Local energies for the five-state quantum Potts model on a triangle with a tail

The bonds ⟨ij⟩ are 1–2, 1–3, 2–3, 3–4. Each site has one of five colours. A bond with equal colours has energy J, and each change of one site's colour has amplitude −h. Enclose the lowest eigenvalue E₀ for
  (a) J = 4 on 1–2, 6 on 3–4 and 3 elsewhere; h = 2 on sites 1, 2 and 1 elsewhere
  (b) J = 6; h = 1

Bounds are rounded outwards (lower ones down, upper ones up). Percentages come from the rounded numbers as printed.

(a) No off-diagonal element is positive, so by Perron–Frobenius some ground state is nonnegative and has every symmetry. Up to the site permutation (1 2), and renaming the colours, the amplitudes (with their weights) are ψ₁ on AAAA (5), ψ₂ on AAAB (20), ψ₃ on AABA (20), ψ₄ on AABB (20), ψ₅ on AABC (60), ψ₆ on ABAA (40), ψ₇ on ABAB (40), ψ₈ on ABAC (120), ψ₉ on ABCA (120), ψ₁₀ on ABCC (60), ψ₁₁ on ABCD (120). The weight w counts the configurations that share an amplitude. H is symmetric for the squared norm Σ wψ², and ⟨H⟩ = Σ wψ(Hψ)/Σ wψ². On the amplitudes, H acts as
  (Hψ)₁ = 16ψ₁ − 4ψ₂ − 4ψ₃ − 16ψ₆
  (Hψ)₂ = −ψ₁ + 7ψ₂ − ψ₄ − 3ψ₅ − 4ψ₇ − 12ψ₈
  (Hψ)₃ = −ψ₁ + ψ₃ − ψ₄ − 3ψ₅ − 4ψ₇ − 12ψ₉
  (Hψ)₄ = −ψ₂ − ψ₃ + 10ψ₄ − 6ψ₅ − 4ψ₆ − 12ψ₁₀
  (Hψ)₅ = −ψ₂ − ψ₃ − 2ψ₄ − 4ψ₈ − 4ψ₉ − 8ψ₁₁
  (Hψ)₆ = −2ψ₁ − 2ψ₄ + 3ψ₆ − 2ψ₇ − 3ψ₈ − 3ψ₉ − 6ψ₁₀
  (Hψ)₇ = −2ψ₂ − 2ψ₃ − 2ψ₆ + 3ψ₇ − 9ψ₈ − 9ψ₉
  (Hψ)₈ = −2ψ₂ − 2ψ₅ − ψ₆ − 3ψ₇ − 4ψ₈ − 2ψ₉ − ψ₁₀ − 6ψ₁₁
  (Hψ)₉ = −2ψ₃ − 2ψ₅ − ψ₆ − 3ψ₇ − 2ψ₈ − 7ψ₉ − ψ₁₀ − 6ψ₁₁
  (Hψ)₁₀ = −4ψ₄ − 4ψ₆ − 2ψ₈ − 2ψ₉ − 2ψ₁₀ − 4ψ₁₁
  (Hψ)₁₁ = −4ψ₅ − 6ψ₈ − 6ψ₉ − 2ψ₁₀ − 6ψ₁₁
The row sums are −8, −14, −20, −14, −20, −15, −21, −21, −24, −18, −24, so E₀ ≥ −24 (Gershgorin).

For any positive ψ, the lowest level is a weighted average of the entry-by-entry ratios Hψ/ψ, as the overlap of ψ with that nonnegative ground state shows. So the least ratio is a lower bound (Barta), while ⟨H⟩ is an upper bound. ψ = (3, 4, 5, 4, 5, 4, 5, 5, 6, 4, 6) gives Hψ = (−52, −74, −109, −63, −109, −69, −110, −109, −131, −86, −130), with ratios of about −17.33, −18.5, −21.8, −15.75, −21.8, −17.25, −22, −21.8, −21.83, −21.5, −21.67. The least gives E₀ ≥ −22, and ⟨H⟩ = (−780 − 5920 − 10900 − 5040 − 32700 − 11040 − 22000 − 65400 − 94320 − 20640 − 93600)/(45 + 320 + 500 + 320 + 1500 + 640 + 1000 + 3000 + 4320 + 960 + 4320) ≤ −21.4085.

ψ = (7, 10, 14, 9, 14, 9, 14, 14, 17, 11, 17) gives Hψ = (−128, −212, −304, −186, −302, −192, −303, −302, −367, −224, −366), with ratios of about −18.29, −21.2, −21.71, −20.67, −21.57, −21.33, −21.64, −21.57, −21.59, −20.36, −21.53. The least gives E₀ ≥ −152/7 ≥ −21.7143, and ⟨H⟩ = (−4480 − 42400 − 85120 − 33480 − 253680 − 69120 − 169680 − 507360 − 748680 − 147840 − 746640)/(245 + 2000 + 3920 + 1620 + 11760 + 3240 + 7840 + 23520 + 34680 + 7260 + 34680) ≤ −21.4773.

Hence −21.7143 ≤ E₀ ≤ −21.4773, a gap of 1.1% of the trial energy's depth below the best unsymmetrized configuration (at 0). Numerically (uncertified) E₀ ≈ −21.4837, so the lower bound has 97% of the slack.

(b) Now
  (Hψ)₁ = 24ψ₁ − 4ψ₂ − 4ψ₃ − 8ψ₆
  (Hψ)₂ = −ψ₁ + 15ψ₂ − ψ₄ − 3ψ₅ − 2ψ₇ − 6ψ₈
  (Hψ)₃ = −ψ₁ + 3ψ₃ − ψ₄ − 3ψ₅ − 2ψ₇ − 6ψ₉
  (Hψ)₄ = −ψ₂ − ψ₃ + 12ψ₄ − 6ψ₅ − 2ψ₆ − 6ψ₁₀
  (Hψ)₅ = −ψ₂ − ψ₃ − 2ψ₄ + 2ψ₅ − 2ψ₈ − 2ψ₉ − 4ψ₁₁
  (Hψ)₆ = −ψ₁ − ψ₄ + 9ψ₆ − 2ψ₇ − 3ψ₈ − 3ψ₉ − 3ψ₁₀
  (Hψ)₇ = −ψ₂ − ψ₃ − 2ψ₆ + 6ψ₇ − 6ψ₈ − 6ψ₉
  (Hψ)₈ = −ψ₂ − ψ₅ − ψ₆ − 2ψ₇ + ψ₈ − ψ₉ − ψ₁₀ − 4ψ₁₁
  (Hψ)₉ = −ψ₃ − ψ₅ − ψ₆ − 2ψ₇ − ψ₈ − 5ψ₉ − ψ₁₀ − 4ψ₁₁
  (Hψ)₁₀ = −2ψ₄ − 2ψ₆ − 2ψ₈ − 2ψ₉ + 2ψ₁₀ − 4ψ₁₁
  (Hψ)₁₁ = −2ψ₅ − 4ψ₈ − 4ψ₉ − 2ψ₁₀ − 4ψ₁₁
The row sums are 8, 2, −10, −4, −10, −4, −10, −10, −16, −10, −16, so E₀ ≥ −16.

ψ = (1, 2, 3, 2, 3, 2, 3, 3, 5, 3, 5) gives Hψ = (−12, −6, −39, −21, −39, −24, −39, −38, −65, −38, −64), with ratios of about −12, −3, −13, −10.5, −13, −12, −13, −12.67, −13, −12.67, −12.8. The least gives E₀ ≥ −13, and ⟨H⟩ = (−60 − 240 − 2340 − 840 − 7020 − 1920 − 4680 − 13680 − 39000 − 6840 − 38400)/(5 + 80 + 180 + 80 + 540 + 160 + 360 + 1080 + 3000 + 540 + 3000) ≤ −12.7445.

ψ = (15, 21, 51, 30, 49, 32, 50, 48, 84, 49, 82) gives Hψ = (−184, −265, −643, −364, −626, −400, −628, −615, −1077, −618, −1052), with ratios of about −12.27, −12.62, −12.61, −12.13, −12.78, −12.5, −12.56, −12.81, −12.82, −12.61, −12.83. The least gives E₀ ≥ −526/41 ≥ −12.8293, and ⟨H⟩ = (−13800 − 111300 − 655860 − 218400 − 1840440 − 512000 − 1256000 − 3542400 − 10856160 − 1816920 − 10351680)/(1125 + 8820 + 52020 + 18000 + 144060 + 40960 + 100000 + 276480 + 846720 + 144060 + 806880) ≤ −12.7812.

Hence −12.8293 ≤ E₀ ≤ −12.7812, a gap of 0.38% of the trial energy's depth below the best unsymmetrized configuration (at 0). Numerically E₀ ≈ −12.7819, so the lower bound has 99% of the slack.